A ground-state mean from energy bounds: the transverse-field Ising model on a triangle with a tail

Each site has a spin ½ with Pauli matrices X, Y, Z, and a string is a product of these. Enclose ⟨O⟩ in any ground state, for
  (a) H = −Z₁Z₂ − Z₁Z₃ − Z₂Z₃ − Z₃Z₄ − 2X₁ − 2X₂ − 2X₃ − 2X₄
    O = X₁ + X₂ + X₃ + X₄
  (b) H = −Z₁Z₂ − Z₁Z₃ − Z₂Z₃ − 2Z₃Z₄ − 4X₁ − 4X₂ − 2X₃ − 4X₄
    O = Z₁Z₂ + Z₁Z₃ + Z₂Z₃ + Z₃Z₄
  (c) H = −3Z₁Z₂ − Z₁Z₃ − Z₂Z₃ − Z₃Z₄ − 2X₁ − 2X₂ − 3X₃ − 3X₄
    O = Z₁Z₂

Bounds are rounded outwards (lower ones down, upper ones up). Percentages come from the rounded numbers as printed.

(a) For an upper bound, start from the state with X₁ = X₂ = X₃ = X₄ = 1. With c = cos θ and s = sin θ, U = exp(iθG/2) has U†PU = cP + i·sPG if P anticommutes with G. Apply U in turn for
  G = Z₁Y₂, c₁ = 24/25, s₁ = 7/25
  G = Z₁Y₃, c₂ = 24/25, s₂ = 7/25
  G = Z₂Y₃, c₃ = 24/25, s₃ = 7/25
  G = Z₃Y₄, c₄ = 24/25, s₄ = 7/25
Only products of the fixed strings have nonzero means in the starting state, so ⟨Z₁Z₂⟩ = s₁ = 7/25, ⟨Z₁Z₃⟩ = s₂c₃ + s₁c₂s₃ = 5376/15625, ⟨Z₂Z₃⟩ = s₁s₂c₃ + c₂s₃ = 5376/15625, ⟨Z₃Z₄⟩ = s₄ = 7/25, ⟨X₁⟩ = c₁c₂ = 576/625, ⟨X₂⟩ = c₁c₃ = 576/625, ⟨X₃⟩ = c₂c₃c₄ − s₁s₂s₃c₄ = 337368/390625, ⟨X₄⟩ = c₄ = 24/25. This gives ⟨H⟩ = −7/25 − 5376/15625 − 5376/15625 − 7/25 − 2·(576/625) − 2·(576/625) − 2·(337368/390625) − 2·(24/25) ≤ −8.5818.

If K = H + λO has ⟨K⟩ ≥ L in every state, then in a ground state λ⟨O⟩ is at least L minus the trial energy.

For λ = 1, K = −Z₁Z₂ − Z₁Z₃ − Z₂Z₃ − Z₃Z₄ − X₁ − X₂ − X₃ − X₄. On any set of mutually anticommuting strings P, Σ⟨P⟩² ≤ 1, because the operator Σ⟨P⟩P has the mean Σ⟨P⟩² and squares to that same number. These inequalities can be added with weights. The weighted sets
  1 × {Z₁Z₂, X₁}
  1 × {Z₁Z₃, X₃}
  1 × {Z₂Z₃, X₂}
  1 × {Z₃Z₄, X₄}
add up to ⟨Z₁Z₂⟩² + ⟨Z₁Z₃⟩² + ⟨Z₂Z₃⟩² + ⟨Z₃Z₄⟩² + ⟨X₁⟩² + ⟨X₂⟩² + ⟨X₃⟩² + ⟨X₄⟩² ≤ 4. By Cauchy–Schwarz, with each squared coupling divided by its coefficient in that sum,
  ⟨K⟩² ≤ 4·(1 + 1 + 1 + 1 + 1 + 1 + 1 + 1) = 32,
so ⟨O⟩ ≥ (−√32 + 8.5818) ≥ 2.924.

For λ = −4, K = −Z₁Z₂ − Z₁Z₃ − Z₂Z₃ − Z₃Z₄ − 6X₁ − 6X₂ − 6X₃ − 6X₄. The weighted sets
  1 × {Z₁Z₂, X₁}
  1 × {Z₁Z₃, X₃}
  1 × {Z₂Z₃, X₂}
  1 × {Z₃Z₄, X₄}
add up to ⟨Z₁Z₂⟩² + ⟨Z₁Z₃⟩² + ⟨Z₂Z₃⟩² + ⟨Z₃Z₄⟩² + ⟨X₁⟩² + ⟨X₂⟩² + ⟨X₃⟩² + ⟨X₄⟩² ≤ 4. By Cauchy–Schwarz,
  ⟨K⟩² ≤ 4·(1 + 1 + 1 + 1 + 36 + 36 + 36 + 36) = 592,
so ⟨O⟩ ≤ (√592 − 8.5818)/4 ≤ 3.938.

Hence 2.924 ≤ ⟨O⟩ ≤ 3.938, which is 13% of [−4, 4]. Numerically (uncertified) ⟨O⟩ ≈ 3.655.

(b) For an upper bound, take these blocks side by side (unnormalized, with Z = 1 on ↑):
  7|↑↑⟩ + 6|↑↓⟩ + 6|↓↑⟩ + 7|↓↓⟩ on sites 1 and 2, with ⟨X₁⟩ = ⟨X₂⟩ = 84/85, ⟨Z₁⟩ = ⟨Z₂⟩ = 0, ⟨Z₁Z₂⟩ = 13/85
  4|↑↑⟩ + 3|↑↓⟩ + 3|↓↑⟩ + 4|↓↓⟩ on sites 3 and 4, with ⟨X₃⟩ = ⟨X₄⟩ = 24/25, ⟨Z₃⟩ = 0, ⟨Z₃Z₄⟩ = 7/25
A term's mean is the product of its parts' means in the blocks. This gives ⟨H⟩ = −13/85 − 2·(7/25) − 4·(84/85) − 4·(84/85) − 2·(24/25) − 4·(24/25) = −6111/425 ≤ −14.3788.

For λ = 1, K = −Z₃Z₄ − 4X₁ − 4X₂ − 2X₃ − 4X₄. The weighted sets
  2 × {X₁}
  2 × {X₂}
  1 × {Z₃Z₄, X₃}
  2 × {Z₃Z₄, X₄}
add up to 3⟨Z₃Z₄⟩² + 2⟨X₁⟩² + 2⟨X₂⟩² + ⟨X₃⟩² + 2⟨X₄⟩² ≤ 7. By Cauchy–Schwarz,
  ⟨K⟩² ≤ 7·(1/3 + 16/2 + 16/2 + 4 + 16/2) = 595/3,
so ⟨O⟩ ≥ (−√(595/3) + 14.3788) ≥ 0.295.

For λ = −1, K = −2Z₁Z₂ − 2Z₁Z₃ − 2Z₂Z₃ − 3Z₃Z₄ − 4X₁ − 4X₂ − 2X₃ − 4X₄. The weighted sets
  2 × {Z₁Z₂, X₁}
  1 × {Z₁Z₂, X₂}
  2 × {Z₁Z₃, X₁}
  1 × {Z₁Z₃, X₃}
  3 × {Z₂Z₃, X₂}
  1 × {Z₃Z₄, X₃}
  4 × {Z₃Z₄, X₄}
add up to 3⟨Z₁Z₂⟩² + 3⟨Z₁Z₃⟩² + 3⟨Z₂Z₃⟩² + 5⟨Z₃Z₄⟩² + 4⟨X₁⟩² + 4⟨X₂⟩² + 2⟨X₃⟩² + 4⟨X₄⟩² ≤ 14. By Cauchy–Schwarz,
  ⟨K⟩² ≤ 14·(4/3 + 4/3 + 4/3 + 9/5 + 16/4 + 16/4 + 4/2 + 16/4) = 1386/5,
so ⟨O⟩ ≤ (√(1386/5) − 14.3788) ≤ 2.271.

Hence 0.295 ≤ ⟨O⟩ ≤ 2.271, which is 25% of [−4, 4]. Numerically ⟨O⟩ ≈ 0.894.

(c) For an upper bound, take these blocks side by side:
  5|↑↑↑⟩ + 3|↑↑↓⟩ + 2|↑↓↑⟩ + 2|↑↓↓⟩ + 2|↓↑↑⟩ + 2|↓↑↓⟩ + 3|↓↓↑⟩ + 5|↓↓↓⟩ on sites 1, 2 and 3, with ⟨X₁⟩ = ⟨X₂⟩ = 16/21, ⟨X₃⟩ = 19/21, ⟨Z₃⟩ = 0, ⟨Z₁Z₂⟩ = 13/21, ⟨Z₁Z₃⟩ = ⟨Z₂Z₃⟩ = 8/21
  |↑⟩ + |↓⟩ on site 4, with ⟨X₄⟩ = 1, ⟨Z₄⟩ = 0
This gives ⟨H⟩ = −3·(13/21) − 8/21 − 8/21 − 2·(16/21) − 2·(16/21) − 3·(19/21) − 3 = −239/21 ≤ −11.3809.

For λ = 3, K = −Z₁Z₃ − Z₂Z₃ − Z₃Z₄ − 2X₁ − 2X₂ − 3X₃ − 3X₄. The weighted sets
  5 × {Z₁Z₃, X₁}
  3 × {Z₁Z₃, X₃}
  5 × {Z₂Z₃, X₂}
  3 × {Z₂Z₃, X₃}
  1 × {Z₃Z₄, X₃}
  7 × {Z₃Z₄, X₄}
add up to 8⟨Z₁Z₃⟩² + 8⟨Z₂Z₃⟩² + 8⟨Z₃Z₄⟩² + 5⟨X₁⟩² + 5⟨X₂⟩² + 7⟨X₃⟩² + 7⟨X₄⟩² ≤ 24. By Cauchy–Schwarz,
  ⟨K⟩² ≤ 24·(1/8 + 1/8 + 1/8 + 4/5 + 4/5 + 9/7 + 9/7) = 3819/35,
so ⟨O⟩ ≥ (−√(3819/35) + 11.3809)/3 ≥ 0.311.

For λ = −4, K = −7Z₁Z₂ − Z₁Z₃ − Z₂Z₃ − Z₃Z₄ − 2X₁ − 2X₂ − 3X₃ − 3X₄. The weighted sets
  4 × {Z₁Z₂, X₁}
  4 × {Z₁Z₂, X₂}
  2 × {Z₁Z₃, X₃}
  2 × {Z₂Z₃, X₃}
  3 × {Z₃Z₄, X₄}
add up to 8⟨Z₁Z₂⟩² + 2⟨Z₁Z₃⟩² + 2⟨Z₂Z₃⟩² + 3⟨Z₃Z₄⟩² + 4⟨X₁⟩² + 4⟨X₂⟩² + 4⟨X₃⟩² + 3⟨X₄⟩² ≤ 15. By Cauchy–Schwarz,
  ⟨K⟩² ≤ 15·(49/8 + 1/2 + 1/2 + 1/3 + 4/4 + 4/4 + 9/4 + 9/3) = 1765/8,
so ⟨O⟩ ≤ (√(1765/8) − 11.3809)/4 ≤ 0.869.

Hence 0.311 ≤ ⟨O⟩ ≤ 0.869, which is 28% of [−1, 1]. Numerically ⟨O⟩ ≈ 0.647.